The Neumann gap of a polyomino of 23 squares

· A B C · · · · ·
· · · D · · · · ·
· E · F G H · · ·
I J K L M N O P Q
· · R S T U V · ·
· · W · · · · · ·

With ∂ψ/∂n = 0 on the boundary of these 23 unit squares, the continuum −∇² has λ₁ = 0. Bound λ₂. Does the Payne–Weinberger bound for convex regions survive?

Bounds are rounded outwards (lower ones down, upper ones up). Widths come from the printed bounds.

Let m be the mean of ψ on a square. Over adjacent pairs, Σ(m − m′)² ≤ ∫|∇ψ|², and the variance within the squares is at most ∫|∇ψ|²/π². Adding the variances between and within them gives 1/λ₂ ≤ 1/a + 1/π², where a is the gap of the squares' graph Laplacian.

Dropping GM, HN, KR, MT, NU and OV leaves a tree. Join every pair of squares by its path. By Cauchy–Schwarz, 23/a is at most the largest total length of the paths through one link.

link | smaller side | sizes | each side's summed distances to it | total length
FL | ABCDFGH | 7, 16 | 13, 39 | 7×16 + 16×13 + 7×39 = 593
LS | RSTUVW | 6, 17 | 9, 44 | 6×17 + 17×9 + 6×44 = 519
LM | MNOPQ | 5, 18 | 10, 44 | 5×18 + 18×10 + 5×44 = 490
MN | NOPQ | 4, 19 | 6, 62 | 4×19 + 19×6 + 4×62 = 438
DF | ABCD | 4, 19 | 6, 58 | 4×19 + 19×6 + 4×58 = 422
KL | EIJK | 4, 19 | 5, 50 | 4×19 + 19×5 + 4×50 = 371
NO | OPQ | 3, 20 | 3, 81 | 3×20 + 20×3 + 3×81 = 363
CD | ABC | 3, 20 | 3, 77 | 3×20 + 20×3 + 3×77 = 351
ST | TUV | 3, 20 | 3, 64 | 3×20 + 20×3 + 3×64 = 312
JK | EIJ | 3, 20 | 2, 69 | 3×20 + 20×2 + 3×69 = 307
OP | PQ | 2, 21 | 1, 101 | 2×21 + 21×1 + 2×101 = 265
BC | AB | 2, 21 | 1, 97 | 2×21 + 21×1 + 2×97 = 257
TU | UV | 2, 21 | 1, 84 | 2×21 + 21×1 + 2×84 = 231
RS | RW | 2, 21 | 1, 67 | 2×21 + 21×1 + 2×67 = 197
FG | GH | 2, 21 | 1, 65 | 2×21 + 21×1 + 2×65 = 193
PQ | Q | 1, 22 | 0, 122 | 22 + 122 = 144
AB | A | 1, 22 | 0, 118 | 22 + 118 = 140
UV | V | 1, 22 | 0, 105 | 22 + 105 = 127
EJ | E | 1, 22 | 0, 90 | 22 + 90 = 112
IJ | I | 1, 22 | 0, 90 | 22 + 90 = 112
RW | W | 1, 22 | 0, 88 | 22 + 88 = 110
GH | H | 1, 22 | 0, 86 | 22 + 86 = 108

So a ≥ 23/593 and λ₂ ≥ 0.0386. The full Laplacian has the diagonal (1, 2, 2, 2, 1, 3, 3, 2, 1, 3, 3, 4, 4, 4, 3, 2, 1, 3, 3, 3, 3, 2, 1). With 0.103 taken off it, the pivots are 0.897, 0.782, 0.619, 0.280, 0.897, −0.672, 4.39, 1.67, 0.897, 0.667, 1.40, 4.10, 3.55, 2.94, 2.56, 1.51, 0.233, 2.05, 1.97, 2.00, 1.83, 0.168, 0.050. Only F's is negative, so a > 0.103 and λ₂ ≥ 0.101. From above, try a bilinear ψ with these corner values:

 · 24 22 19 17  ·  ·  ·  ·  ·
 · 24 22 16 14  ·  ·  ·  ·  ·
 · −5 −6  7  5 −1 −2  ·  ·  ·
−6 −6 −5 −1  0 −2 −4 −6 −8 −9
−6 −6 −4 −3 −3 −3 −5 −6 −8 −9
 ·  · −4 −4 −3 −4 −5 −5  ·  ·
 ·  · −4 −4  ·  ·  ·  ·  ·  ·

Summed from A to W, ∫|∇ψ|² = (24 + 144 + 78 + 510 + 4 + 264 + 166 + 28 + 0 + 16 + 48 + 40 + 34 + 30 + 16 + 24 + 6 + 4 + 4 + 4 + 16 + 4 + 0)/6 = 244, ∫ψ² = (19056 + 14112 + 9840 + 4224 + 1090 + 402 + 88 + 196 + 1296 + 1000 + 402 + 130 + 160 + 456 + 1000 + 1776 + 2604 + 508 + 382 + 382 + 658 + 994 + 576)/36 = 5111/3 and ∫ψ = −1. Without its mean, ψ gives λ₂ ≤ 0.144. On triangles of diameter h, Crouzeix–Raviart elements with Liu's correction, and conforming linear ones, give these lower and upper bounds:

h | edges | lower | upper | width/upper | time
1 | 156 | 0.113 | 0.143 | 21% | 9 ms
1/2 | 588 | 0.120 | 0.133 | 9.8% | 20 ms
1/4 | 2280 | 0.1239 | 0.1285 | 3.6% | 40 ms
1/8 | 8976 | 0.1252 | 0.1271 | 1.5% | 0.3 s (also bounding λ₃ to λ₆)

The farthest corners are 9 apart across and 1 in height. For a convex region, Payne and Weinberger would give λ₂ ≥ π²/82 = 0.120. Here it happens to hold, since λ₂ ≥ 0.1252.